A two-electron ZnO quantum dot in a magnetic field

Two electrons move in a continuous plane with ħω₀ = 5 meV of parabolic confinement and a perpendicular field of 3 T. ZnO is modelled by one band with m* = 0.3, dielectric constant 8.5 and |g*| = 2, taking 1 hartree = 27211.4 meV and μ_B = 0.057884 meV/T as exact. Is the ground state a singlet or a triplet?

Bounds on ε, on energies and on the fields at which levels change order are rounded outwards (lower ones down, upper ones up). Percentages come from the printed bounds.

In meV, ½ħω_c = 0.057884 × 3/0.3 = 0.57884, ħω = √(5² + 0.57884²) = 5.0334, and the effective hartree is 27211.4 × 0.3/8.5² = 112.99. So the relative motion is p² + r²/4 + λ/r with λ = √(112.99/5.0334) = 4.7379. If λ/r raises its lowest level of angular momentum m by ε, the energy is 5.0334(2 + m + ε) − 0.57884m, less 2 × 0.057884 × 3 = 0.3473 for the triplets of odd m. Only m ≥ 0 can win.

In the free state, Bazley gives ε ≥ min(λ/⟨r⟩, 2), and first order ε ≤ λ⟨r⟩/(2m + 1). The tangent 1/r ≥ 3/2a − r²/2a³ leaves an oscillator.
m | ⟨r⟩ | Bazley | a | tangent | first order
0 | √(π/2) | 2.000 | 2.2 | 3.2304 + 1(√0.1101 − 1), so 2.562 | 5.939
1 | (3/2)√(π/2) | 2.000 | 2.5 | 2.8427 + 2(√0.3935 − 1), so 2.097 | 2.970
2 | (15/8)√(π/2) | 2.000 | 2.8 | 2.5382 + 3(√0.5683 − 1), so 1.799 | 2.227

Now let f be that state times n powers of r. Rayleigh–Ritz gives upper bounds, and the inner projection λ/r ≥ λ|g⟩⟨g|r|g⟩⁻¹⟨g|, on the functions g = (free Hamiltonian − energy)f, gives lower ones.
m | at λ = 0 | simple bounds | n = 8
0 | 10.067 | [22.962, 39.961] | [26.21709, 26.21710]
1 | 14.174 | [24.729, 29.124] | [26.51123, 26.51124]
2 | 18.976 | [29.042, 30.186] | [29.13587, 29.13588]
The tangent at a = 3.1 puts m = 3 above 31.114 even with the Zeeman term, and rises by about 3.6 for each further m. So the ground state is the m = 0 singlet, with the m = 1 triplet 0.29413 to 0.29415 meV higher. Of the listed m, the simple bounds would leave m = 0, 1 and 2 open.

The first five m have these energies at other fields, where a higher m may lie lower.
B (T) | ħω | λ | m = 0 | m = 1 | m = 2 | m = 3 | m = 4
0 | √(25 + 0²) = 5.000 | 4.754 | [26.080, 26.081] | [27.290, 27.291] | [30.123, 30.124] | [33.753, 33.754] | [37.802, 37.803]
0.75 | √(25 + 0.1447²) = 5.002 | 4.753 | [26.089, 26.090] | [27.067, 27.068] | [29.844, 29.845] | [33.244, 33.245] | [37.238, 37.239]
1.5 | √(25 + 0.2894²) = 5.008 | 4.750 | [26.114, 26.115] | [26.863, 26.864] | [29.587, 29.588] | [32.760, 32.761] | [36.702, 36.703]
4.5 | √(25 + 0.86826²) = 5.0748 | 4.719 | [26.386, 26.387] | [26.230, 26.231] | [28.768, 28.769] | [31.070, 31.071] | [34.839, 34.840]
6 | √(25 + 1.158²) = 5.132 | 4.692 | [26.619, 26.620] | [26.020, 26.021] | [28.481, 28.482] | [30.368, 30.369] | [34.072, 34.073]
9 | √(25 + 1.737²) = 5.293 | 4.620 | [27.271, 27.272] | [25.798, 25.799] | [28.139, 28.140] | [29.233, 29.234] | [32.849, 32.850]

These selected pairs of levels provably change order:
m | n | between (T) | width/upper end | time
0 and 1 | 2 | not resolved | – | –
0 and 1 | 3 | 3.86 and 4.06 | 4.9% | 0.25 s
0 and 1 | 4 | 3.97928 and 3.97946 | 0.0045% | 0.18 s
0 and 1 | 6 | 3.97934 and 3.97935 | 0.00025% | 0.22 s
1 and 3 | 8 | 24.02238 and 24.02239 | 4.2×10⁻⁵% | 0.21 s